A Landau-level droplet of five spin-polarized fermions at L = 32 with Coulomb repulsion: bounds from smaller clusters

Five spin-polarized fermions in the plane are restricted to one Landau level, with orbitals of angular momentum 0, 1, 2, … and total angular momentum L = 32, which leaves 255 states. A pair of relative angular momentum m (odd) has the energy V_m = (2m − 1)!!/(2m)!!, which is 1/r in the lowest level, scaled. Bound the least interaction energy E.

Bounds are rounded outwards (lower ones down, upper ones up), the certificate's constant down, and the first term of each S(x) up. Gaps come from the printed numbers.

The energy is Σ V_m n_m, where n_m ≥ 0 is the mean number of pairs with that m, so conditions on the n_m bound it from below. The m of the 10 pairs sum to 5/2 times the part of L that isn't in the centre of mass, so Σ m n_m ≤ 5·32/2 = 80, a mean m ≤ 8. The optimum, on the convex hull of V_m, is n₇ = 5 and n₉ = 5, with V₇ = 429/2048 and V₉ ≈ 0.1855, so E ≥ 5·(429/2048) + 5·0.1855 → 1.97.

The guiding-centre structure factor at wave number √x is a mean square. Averaged over directions, that says S(x) = 2.5 exp(x/2) + Σ n_m L_m(x) ≥ 0, with Laguerre's L_m. With the first term rounded up, that optimum has S(0.4) ≈ 3.06 + 5·(−0.458) + 5·(−0.492) ≈ −1.7. Imposing it at 19 points up to x = 5 gives 2.13, at n₃ ≈ 0.169, n₅ ≈ 6.18, n₁₃ ≈ 3.07 and n₁₅ ≈ 0.579 (rounded afterwards). The rounded certificate is V_m ≥ 0.3675 − 0.0145 m + 0.0316 L_m(0.4) + 0.0896 L_m(0.5) for m = 1, 3, …, 31, so E ≥ 10·0.3675 − 0.0145·80 − 0.0316·3.06 − 0.0896·3.22 ≥ 2.12. The unrounded certificate, which isn't printed, proves the stronger 2.13.

Clusters give another bound. Let e_k(M) be the least energy of k particles with angular momentum M. Any k of the five have the same energy per pair as the whole, and a mean internal M ≤ 32(k − 1)/4, so the lower convex hull of e_k over all M ≤ 32 bounds that energy. Only M near the mean are listed, but the hull also takes in the others, bounded by diagonalization or by the hull for k − 1.
k = 3, mean M ≤ 16: for M = 11 to 21, e₃ ≥ 0.7785, 0.6986, 0.6986, 0.6823, 0.6234, 0.6234, 0.6117, 0.5682, 0.5682, 0.5597, 0.5255. The hull rests on M = 15 and 18, so E ≥ (10/3)·[(2/3)·0.6234 + (1/3)·0.5682] ≥ 2.01.
k = 4, mean M ≤ 24: for M = 19 to 29, e₄ ≥ 1.4733, 1.4423, 1.4038, 1.3289, 1.3289, 1.305, 1.2838, 1.219, 1.219, 1.2018, 1.1857. The hull rests on M = 22 and 26, so E ≥ (10/6)·[(1/2)·1.3289 + (1/2)·1.219] ≥ 2.12.

From above, the best single configuration, in the orbitals 0, 6, 7, 9, 10, has n₁, n₃, …, n₁₅ ≈ 1.07, 2.48, 2.13, 0.90, 0.47, 0.50, 0.83, 0.79 and, from all its unrounded n_m, E ≤ 2.55. Diagonalization gives 0.05, 2.59, 2.27, 1.33, 0.89, 0.68, 0.55, 0.51 and E ≤ 2.26.
bound | largest matrix | E ≥ | gap/2.26 | time
pairs | 1 | 1.97 | 13% | –
pairs and S(x) | 1 | 2.13 | 5.8% | 7 ms
k = 3 | 37 | 2.01 | 11% | 20 ms
k = 4 | 206 | 2.12 | 6.2% | 0.1 s

For L = 29 to 34, the best of these methods, rerun at each L, put E in [2.25, 2.42], [2.21, 2.29], [2.17, 2.29], [2.13, 2.26], [2.10, 2.22], [2.07, 2.18].